Matching powers in a factorization for a well with exponential walls

(a) A particle on the line has H = −d²/dx² + V with V = (1/4)e^(−4x) + 3e^(−3x) + 8e^(−2x) − 5e^(−x) − 2e^x + 4e^(2x) (ħ²/2m = 1). E₀ is its lowest energy. Choose the factorization so as to cancel as much of V as possible. Does it give E₀ exactly?
(b) As in (a), with V = (9/4)e^(−4x) + 9e^(−3x) + 6e^(−2x) − 9e^(−x) − 2e^x + 4e^(2x).
(c) As in (a), with V = 9e^(−4x) + 18e^(−3x) + 3e^(−2x) − 15e^(−x) − 2e^x + 4e^(2x).

Bounds are rounded outwards (lower ones down, upper ones up). Percentages come from the rounded numbers as printed.

(a) Put y = e^(−x) > 0, so that y′ = −y and V = y⁴/4 + 3y³ + 8y² − 5y − 2/y + 4/y².

For real W(x), integrating ‖ψ′ + Wψ‖² by parts gives H = A†A + U, with A = d/dx + W and U = V + W′ − W². As A†A ≥ 0, E₀ ≥ inf U, and a number lies under U if the difference can be written with no negative term. Take W = ay² + by + k + s/y, and cancel the coefficients in U of
  y⁴: 1/4 − a² = 0, take a = −1/2
  y³: 3 − 2ab = b + 3 = 0, so b = −3
  y²: −2ak − b² − 2a + 8 = k = 0, so k = 0
  y: −2as − 2bk − b − 5 = s − 2 = 0, so s = 2

With W = −y²/2 − 3y + 2/y,
  W′ = y² + 3y + 2/y and W² = y⁴/4 + 3y³ + 9y² − 2y − 12 + 4/y²
  U = 12
is constant. A annihilates χ = exp(−∫W), and W runs from −∞ to ∞, so χ decays at both ends. So E₀ = 12 exactly.

For comparison: take ψ = φ = y⁶ e^(−15y/2), so that ψ′/φ = 15y/2 − 6. Averaging over the normalized φ², ⟨yⁿ⁺¹⟩/⟨yⁿ⟩ = (n + 12)/15, so ⟨1/y²⟩ = 45/22, ⟨1/y⟩ = 15/11, ⟨y⟩ = 4/5, ⟨y²⟩ = 52/75, ⟨y³⟩ = 728/1125 and ⟨y⁴⟩ = 728/1125. Then
  kinetic = ⟨225y²/4 − 90y + 36⟩ = 39 − 72 + 36 = 3
  potential = ⟨y⁴/4 + 3y³ + 8y² − 5y − 2/y + 4/y²⟩ = 182/1125 + 728/375 + 416/75 − 4 − 30/11 + 90/11 = 112666/12375
and E₀ ≤ 3 + 112666/12375 < 12.105. That is too high by 1.9% of the zero-point energy (5.51).

(b) Put y = e^(−x) > 0, so that y′ = −y and V = 9y⁴/4 + 9y³ + 6y² − 9y − 2/y + 4/y².

Take W = ay² + by + k + s/y, and cancel the coefficients in U of
  y⁴: 9/4 − a² = 0, take a = −3/2
  y³: 9 − 2ab = 3b + 9 = 0, so b = −3
  y²: −2ak − b² − 2a + 6 = 3k = 0, so k = 0
  y: −2as − 2bk − b − 9 = 3s − 6 = 0, so s = 2

With W = −3y²/2 − 3y + 2/y,
  W′ = 3y² + 3y + 2/y and W² = 9y⁴/4 + 9y³ + 9y² − 6y − 12 + 4/y²
  U = 12
is constant. A annihilates χ = exp(−∫W), and W runs from −∞ to ∞, so χ decays at both ends. So E₀ = 12 exactly.

For comparison: take ψ = φ = y^(13/2) e^(−9y), so that ψ′/φ = 9y − 13/2. Averaging over the normalized φ², ⟨yⁿ⁺¹⟩/⟨yⁿ⟩ = (n + 13)/18, so ⟨1/y²⟩ = 27/11, ⟨1/y⟩ = 3/2, ⟨y⟩ = 13/18, ⟨y²⟩ = 91/162, ⟨y³⟩ = 455/972 and ⟨y⁴⟩ = 910/2187. Then
  kinetic = ⟨81y² − 117y + 169/4⟩ = 91/2 − 169/2 + 169/4 = 13/4
  potential = ⟨9y⁴/4 + 9y³ + 6y² − 9y − 2/y + 4/y²⟩ = 455/486 + 455/108 + 91/27 − 13/2 − 3 + 108/11 = 94493/10692
and E₀ ≤ 13/4 + 94493/10692 = 64621/5346 < 12.088. That is too high by 1.4% of the zero-point energy (6.47).

(c) Put y = e^(−x) > 0, so that y′ = −y and V = 9y⁴ + 18y³ + 3y² − 15y − 2/y + 4/y².

Take W = ay² + by + k + s/y, and cancel the coefficients in U of
  y⁴: 9 − a² = 0, take a = −3
  y³: 18 − 2ab = 6b + 18 = 0, so b = −3
  y²: −2ak − b² − 2a + 3 = 6k = 0, so k = 0
  y: −2as − 2bk − b − 15 = 6s − 12 = 0, so s = 2

With W = −3y² − 3y + 2/y,
  W′ = 6y² + 3y + 2/y and W² = 9y⁴ + 18y³ + 9y² − 12y − 12 + 4/y²
  U = 12
is constant. A annihilates χ = exp(−∫W), and W runs from −∞ to ∞, so χ decays at both ends. So E₀ = 12 exactly.

For comparison: take ψ = φ = y⁸ e^(−12y), so that ψ′/φ = 12y − 8. Averaging over the normalized φ², ⟨yⁿ⁺¹⟩/⟨yⁿ⟩ = (n + 16)/24, so ⟨1/y²⟩ = 96/35, ⟨1/y⟩ = 8/5, ⟨y⟩ = 2/3, ⟨y²⟩ = 17/36, ⟨y³⟩ = 17/48 and ⟨y⁴⟩ = 323/1152. Then
  kinetic = ⟨144y² − 192y + 64⟩ = 68 − 128 + 64 = 4
  potential = ⟨9y⁴ + 18y³ + 3y² − 15y − 2/y + 4/y²⟩ = 323/128 + 51/8 + 17/12 − 10 − 16/5 + 384/35 = 108683/13440
and E₀ ≤ 4 + 108683/13440 < 12.0866. That is too high by 1.1% of the zero-point energy (7.56).